CH₃ torsion in 4-methoxypyridine: the A–E splitting

The CH₃ group of 4-methoxypyridine (SMILES COc1ccncc1), with the dihedral C–C–O–C near 5°, turns about its C–O bond. In cm⁻¹, on 2π-periodic functions,

H = −5.33 d²/dφ² + V, V = 1197(1 − cos 3φ)/2 − 179(1 − cos 6φ)/2.

V was fitted to MP2/def2-TZVP energies along a relaxed scan, and F = 5.33 comes from the reduced moment of inertia; the rounded numbers define H.

H mixes the waves exp(imφ) only within a class of m modulo 3. Let E_A and E_E be the lowest levels for m ≡ 0 and m ≡ 1, and bound δ = E_E − E_A. All claims are about this model, not about experiment.

Bounds, including derived ones, are rounded outwards (lower ones down, upper ones up). Widths, ratios and the difference of two Ritz values come from the printed numbers.

With c = cos 3φ, V = 419.5 − 598.5c + 179c² ≥ 0. The positive function exp(bc) has local energy Hψ/ψ = V + 47.97(bc − b²(1 − c²)). At b = 1.6 that is 296.6968 − 521.748c + 301.8032c², least at c = 0.864, so by Barta's inequality both levels are at least 71.2.

In plane waves the diagonal is 5.33m² + 509, and m is coupled to m ± 3 by −299.25 and to m ± 6 by 44.75. For E_E keep the 5 waves m = −5, −2, 1, 4, 7, whose diagonal entries are 642.25, 530.32, 514.33, 594.28, 770.17. The lowest eigenvector of this block is about (0.254, 0.568, 0.648, 0.415, 0.140), and gives E_E ≤ 87.7.

Since V ≥ 0 and E_E ≤ 87.7, on the omitted waves H − E_E is at least the diagonal matrix 5.33m² − 87.7, which is 253.42 at m = −8, 445.3 at m = 10, 557.23 at m = −11 and 813.07 at m = 13, and larger beyond. Eliminating them (a Schur complement) therefore takes at most Σₘ H_am H_mb/(5.33m² − 87.7) from the block, as a matrix in a and b. The corners lose 299.25²/253.42 + 44.75²/557.23 = 356.96 at m = −5 and 299.25²/445.3 + 44.75²/813.07 = 203.56 at m = 7; the off-diagonal entries beside them lose −52.8 and −30.1, and the diagonal loses 7.90 at m = −2 and 4.50 at m = 4. With 57.6 subtracted from its diagonal, the lowered block has the positive pivots 227.7, 198.2, 130.4, 70.88, 5.8. So E_E ≥ 57.6.

Keeping more waves of least |m| in each class gives (fewer than 3 do not bound δ, and are left out):

waves | E_A | E_E | δ | width/final δ | time
3 | [−935, 130] | ≤ 133.8 | no bound | – | 5 ms
5 | [73.4, 86.2] | [57.6, 87.7] | [−29, 15] | 2200000 | 20 ms
7 | [82.54, 82.65] | [82.40, 82.75] | [−0.25, 0.21] | 23000 | 30 ms
9 | [82.5963, 82.5979] | [82.59660, 82.59751] | [−0.0013, 0.0013] | 130 | 50 ms
11 | [82.59674, 82.59692] | [82.59672, 82.59703] | [−0.00020, 0.00029] | 24 | 70 ms
13 | [82.59678434, 82.59678505] | [82.5968039, 82.5968075] | [1.88×10⁻⁵, 2.32×10⁻⁵] | 0.22 | 100 ms
15 | [82.596784495, 82.596784514] | [82.596804685, 82.596804698] | [2.0171×10⁻⁵, 2.0203×10⁻⁵] | 0.0016 | 100 ms
17 | [82.59678449818, 82.59678449860] | [82.5968046865, 82.5968046877] | [2.01879×10⁻⁵, 2.01896×10⁻⁵] | 8.4×10⁻⁵ | 200 ms

With 3 waves the omitted floor, 133.25 at |m| = 5, is not above the rounded upper bound 133.8, so E_E has no Schur bound. Barta's bound misses E_A by 11, or 540000 times δ, and the Schur bound overtakes it with 5 waves. The two levels' brackets separate with 13 waves. The difference of two Ritz values is no bound: with 11 waves it is 0.00011. For 4-methoxypyridine the splitting is 605.21 to 605.27 kHz, 3.79×10⁻⁶ of the free rotor's value 5.33 cm⁻¹.

Changing one thing at a time:

change | waves | E_A | δ | lower end/2.01879×10⁻⁵
CD₃ (F = 2.73) | 23 | [58.133, 58.134] | [1.407×10⁻⁸, 1.408×10⁻⁸] | 0.000697
CT₃ (F = 1.86) | 27 | [47.570, 47.571] | [6.565×10⁻¹¹, 6.566×10⁻¹¹] | 3.25×10⁻⁶
cos 6φ term dropped | 19 | [116.73, 116.74] | [5.14205×10⁻⁶, 5.14208×10⁻⁶] | 0.255
coefficient 1197 lowered to 1000 | 17 | [69.010, 69.011] | [0.0001045, 0.0001046] | 5.18
coefficient 1197 raised to 1400 | 19 | [94.970, 94.971] | [4.208×10⁻⁶, 4.209×10⁻⁶] | 0.208

Without the term in cos 6φ H is Mathieu's operator with q = 1197/47.97 ≈ 24.9531. The deep-well formula 287.82·√(2/π)·q^(3/4)·exp(−4√q) gives 5.385×10⁻⁶, which is 1.05 times the certified 5.14205×10⁻⁶.

Gaps and ratios use the printed bounds unless stated. Intermediate decimals and uncertified values are each rounded from full precision. The final splitting is the row with 17 waves.